A lower bound on the ²D° energy of Co²⁰⁺, starting from three moments of the distance between electrons

In Co²⁰⁺, N = 7 electrons move around a fixed nucleus of charge Z = 27. In atomic units their nonrelativistic Hamiltonian is H = Σ h_i + Σ 1/r_ij, with h = −½∇² − Z/r and the second sum over the 21 pairs. We bound E, the lowest energy with total spin S = 1/2, orbital angular momentum L = 2 and odd parity, in the continuum and not just in a basis set. H conserves those and the z components of S and L, so we fix them all. States and levels of H always mean those of this sector. Working is shown rounded, but the final bounds have been verified in interval arithmetic from the exact integrals. Bounds on E are rounded outwards, and the windows between them come from the printed numbers. Some other working uses unrounded values, so its last digits may not match, and a number printed as zero may only be small.

Shells and pairs
The levels of h are −Z²/2n², which is −364.5 for the K shell (1s) and −91.125 for the L shell (2s and 2p). Call everything orthogonal to them external, or X. There h ≥ −Z²/18 = −40.5. The lowest occupation of the shells is K²L⁵, with a one-electron energy of −(13/8)Z² = −1184.625. Its only ²D° term comes from the configuration 1s² 2s² 2p³.

The mean of any function of r₁₂ in a pair state is a combination of the direct and exchange radial integrals F^k and G^k of its k-th Legendre component. For Z = 1 these are:
integral | r₁₂ | 1/r₁₂ | 1/r₁₂²
F⁰(1s,1s) | 35/16 | 5/8 | 2/3
F⁰(1s,2s) | 1007/162 | 17/81 | 0.09007
G⁰(1s,2s) | −896/19683 | 16/729 | 512/10935
F⁰(1s,2p) | 2549/486 | 59/243 | 0.08833
G¹(1s,2p) | −896/2187 | 112/2187 | 256/3645
F⁰(2s,2s) | 2167/256 | 77/512 | 4/105
F⁰(2s,2p) | 2001/256 | 83/512 | 17/420
G¹(2s,2p) | −837/256 | 45/512 | 3/56
F⁰(2p,2p) | 1815/256 | 93/512 | 11/210
F²(2p,2p) | −165/256 | 45/512 | 2/21

They scale as 1/Z, Z and Z². Here are the pair states at Z = 27, with the mean number of pairs that the ²D° term has in each.
pair | number | integrals | ⟨r₁₂⟩ | ⟨1/r₁₂⟩ | ⟨1/r₁₂²⟩
1s² ¹S | 1 | F⁰ | 0.08102 | 16.88 | 486.0
1s2s ¹S | 1 | F⁰ + G⁰ | 0.2285 | 6.259 | 99.79
1s2s ³S | 3 | F⁰ − G⁰ | 0.2319 | 5.074 | 31.53
1s2p ¹P° | 3/2 | F⁰ + (1/3)G¹ | 0.1892 | 7.016 | 81.46
1s2p ³P° | 9/2 | F⁰ − (1/3)G¹ | 0.1993 | 6.095 | 47.33
2s² ¹S | 1 | F⁰ | 0.3135 | 4.061 | 27.77
2s2p ¹P° | 3/2 | F⁰ + (1/3)G¹ | 0.2491 | 5.168 | 42.52
2s2p ³P° | 9/2 | F⁰ − (1/3)G¹ | 0.3299 | 3.586 | 16.49
2p² ¹S | 0 | F⁰ + (2/5)F² | 0.2530 | 5.854 | 65.96
2p² ³P | 3/2 | F⁰ − (1/5)F² | 0.2674 | 4.430 | 24.30
2p² ¹D | 3/2 | F⁰ + (1/25)F² | 0.2616 | 4.999 | 40.96
The pairs 2s² ¹S and 2p² ¹S have the same symmetry. The element between them, −G¹(2s,2p)/√3, is 0.06991 for r₁₂ and −1.370 for 1/r₁₂.

The upper bound
Summed over the pairs, the repulsion is 16.88 + 6.259 + 3·5.074 + (3/2)·7.016 + (9/2)·6.095 + 4.061 + (3/2)·5.168 + (9/2)·3.586 + (3/2)·4.430 + (3/2)·4.999 = 118.4, so the hydrogenic state has the energy −1066.2. With Z − q in place of Z in its orbitals, it has −(13/8)(Z² − q²) + 4.385(Z − q). That is least at q = 1.35, and gives E ≤ −1069.1. Hydrogenic orbitals with the separate charges 26.6 for 1s, 25.2 for 2s and 24.1 for 2p, made orthogonal in order of n, give E ≤ −1070.9.

A first lower bound
Bazley's inequality says that 1/r₁₂ ≥ Π(Π r₁₂ Π)⁻¹Π for any projector Π on pair states. For each pair we may choose Π according to where the other electrons are, since that commutes with everything that acts on the pair. Take Π to project on the KK, KL or LL pair states, whichever makes the number of K electrons 2. The resulting Hamiltonian conserves the occupation of the shells. With two K electrons, each pair within the K and L shells keeps a repulsion of 1/⟨r₁₂⟩. The exception is 2s² ¹S with 2p² ¹S, whose 2 × 2 matrix has to be inverted. That gives them 3.399 and 4.211, with −0.9392 between them. All other pairs keep nothing.

In K²L⁵ the repulsion kept is 12.34 + 4.376 + 3·4.312 + (3/2)·5.286 + (9/2)·5.017 + 3.399 + (3/2)·4.014 + (9/2)·3.032 + (3/2)·3.740 + (3/2)·3.822 = 94.6, which gives an energy of −1090.1. In K²L⁴X, the K and L electrons must have spin 0 or 1. Of such terms, 1s² 2s² 2p² with 1s² 2p⁴ ³P keeps the least repulsion, 12.34 + 4.376 + 3·4.312 + 5.286 + 3·5.017 + 3.399 + 4.014 + 3·3.032 + 3.740 = 70.2 in 1s² 2s² 2p², likewise 75.8 in 1s² 2p⁴, and −0.5 between them. The lower eigenvalue of that matrix is 70.2. In the same way, each other occupation that occurs in the sector has a floor under its energy.
occupation | one-electron energy ≥ | lowest term | repulsion kept | floor
K²L⁴X | −1134.0 | 1s² 2s² 2p² with 1s² 2p⁴ ³P | 70.2 | −1063.8
K²L³X² | −1083.4 | 1s² 2s² 2p with 1s² 2p³ ²P° | 49.7 | −1033.7
KL⁵X | −860.6 | – | 0 | −860.6
KL⁴X² | −810.0 | – | 0 | −810.0
L⁶X | −587.2 | – | 0 | −587.2
L⁵X² | −536.6 | – | 0 | −536.6
Of the remaining occupations that symmetry doesn't rule out, K²L²X³ has the lowest floor, −999.9.
Every floor is higher, so E ≥ −1090.1.

Spending the spare energy
The other occupations have energy to spare, and we can trade it for more repulsion in the lowest one. Write V = 1/r₁₂, W = Π(Π r₁₂ Π)⁻¹Π and Q = 1 − Π. Bazley's inequality loses Δ = ΠVΠ − W. For any operator Y, expanding (1 − r₁₂Y)†V(1 − r₁₂Y) ≥ 0 gives V ≥ Y + Y† − Y†r₁₂Y. With Y = (1 − τ)W + τVΠ, that is V ≥ ΠVΠ − (1 − τ)²Δ + τ(QVΠ + ΠVQ). The last term takes the pair out of Π, and we remove it by completing a square with any κ > 0:
V ≥ ΠVΠ − (1 − τ)²Δ − τ²σ²/κ − κQ, where σ² = ΠV²Π − (ΠVΠ)².
The best τ is Δκ/(Δκ + σ²), which recovers τΔ. In return, a pair that is outside Π now attracts with strength κ. We use this only where the other electrons' shells are those of K²L⁵ less a pair in Π, with its own κ and τ for KK, KL and LL pairs, and keep Bazley's inequality elsewhere.

For example, 1s2p ³P° has Δ = 6.095 − 1/0.1993 = 1.08 and σ² = 47.33 − 6.095² = 10.2. For small κ a class of pairs recovers about κΔ²/σ². Q can be divided as well. Let a pair with both electrons external pay κ′ in place of κ. If σ′² is the share of σ² that comes from such states, then σ²/κ becomes (σ² − σ′²)/κ + σ′²/κ′. Finding σ′² takes further exact integrals, beyond the three moments. Summed over the pairs:
pairs | Δ | σ² | σ′² | Δ²/σ²
KK | 4.53 | 201 | 140 | 0.10
KL | 11.6 | 172 | 63.7 | 0.78
LL | 7.69 | 80.4 | 43.4 | 0.73

Each other occupation pays for every pair whose removal leaves the same shells as removing a pair from K²L⁵. Its spare energy, the height of its floor above −1090.1, has to cover both that payment and the gain in the bound.
occupation | spare energy | payment
K²L⁴X | 26.2 | 2κ_KL + 4κ_LL
K²L³X² | 56.3 | κ′_LL
KL⁵X | 229.4 | κ_KK + 5κ_KL
KL⁴X² | 280.1 | κ′_KL
L⁶X | 502.8 | 6κ_KK
L⁵X² | 553.4 | κ′_KK

The occupation with the least to spare for each payment is K²L⁴X. A unit of its spare energy buys at first 0.78/2 = 0.39 from KL pairs or 0.73/4 = 0.18 from LL pairs, if κ′ = κ. It pays nothing for KK pairs, so only the other occupations limit κ_KK. We optimize the prices in several forms, to two digits, and note which occupation has the least left over.
form | κ_KK | κ_KL | κ_LL | κ′_KK | κ′_KL | κ′_LL | least left over | gain
all equal | 3.6 | 3.6 | 3.6 | 3.6 | 3.6 | 3.6 | K²L⁴X | 4.6
only KK pairs | 83 | 0 | 0 | 83 | 0 | 0 | L⁶X | 3.0
only KK and KL pairs | 82 | 9.4 | 0 | 82 | 9.4 | 0 | K²L⁴X | 7.4
only KK and LL pairs | 82 | 0 | 5.1 | 82 | 0 | 5.1 | K²L⁴X | 5.5
κ′ = κ in each class | 82 | 8.1 | 0.63 | 82 | 8.1 | 0.63 | K²L⁴X | 7.5
all free | 82 | 5.7 | 1.3 | 540 | 270 | 46 | K²L⁴X | 9.6

The proof
KK pairs: σ²/κ is 61.6/82 + 140/540 = 1.01, so take τ = 0.82 ≈ 4.53/(4.53 + 1.01). The loss is 0.18²·4.53 + 0.82²·1.01 = 0.826.
KL pairs: σ²/κ is 108/5.7 + 63.7/270 = 19.3, so take τ = 0.38 ≈ 11.6/(11.6 + 19.3). The loss is 0.62²·11.6 + 0.38²·19.3 = 7.25.
LL pairs: σ²/κ is 37.0/1.3 + 43.4/46 = 29.4, so take τ = 0.21 ≈ 7.69/(7.69 + 29.4). The loss is 0.79²·7.69 + 0.21²·29.4 = 6.10.
So K²L⁵ keeps a repulsion of 118.4 − 14.2 = 104.2, for an energy of −1080.4. After paying, the lowest other floors are −1063.8 − 2·5.7 − 4·1.3 = −1080.4 for K²L⁴X, −810.0 − 270 = −1080.0 for KL⁴X² and −1033.7 − 46 = −1079.7 for K²L³X².

Result
−1080.5 ≤ E ≤ −1070.9. The window of 9.6 is 8.1% of the hydrogenic state's repulsion, where Bazley's inequality alone left 19.2.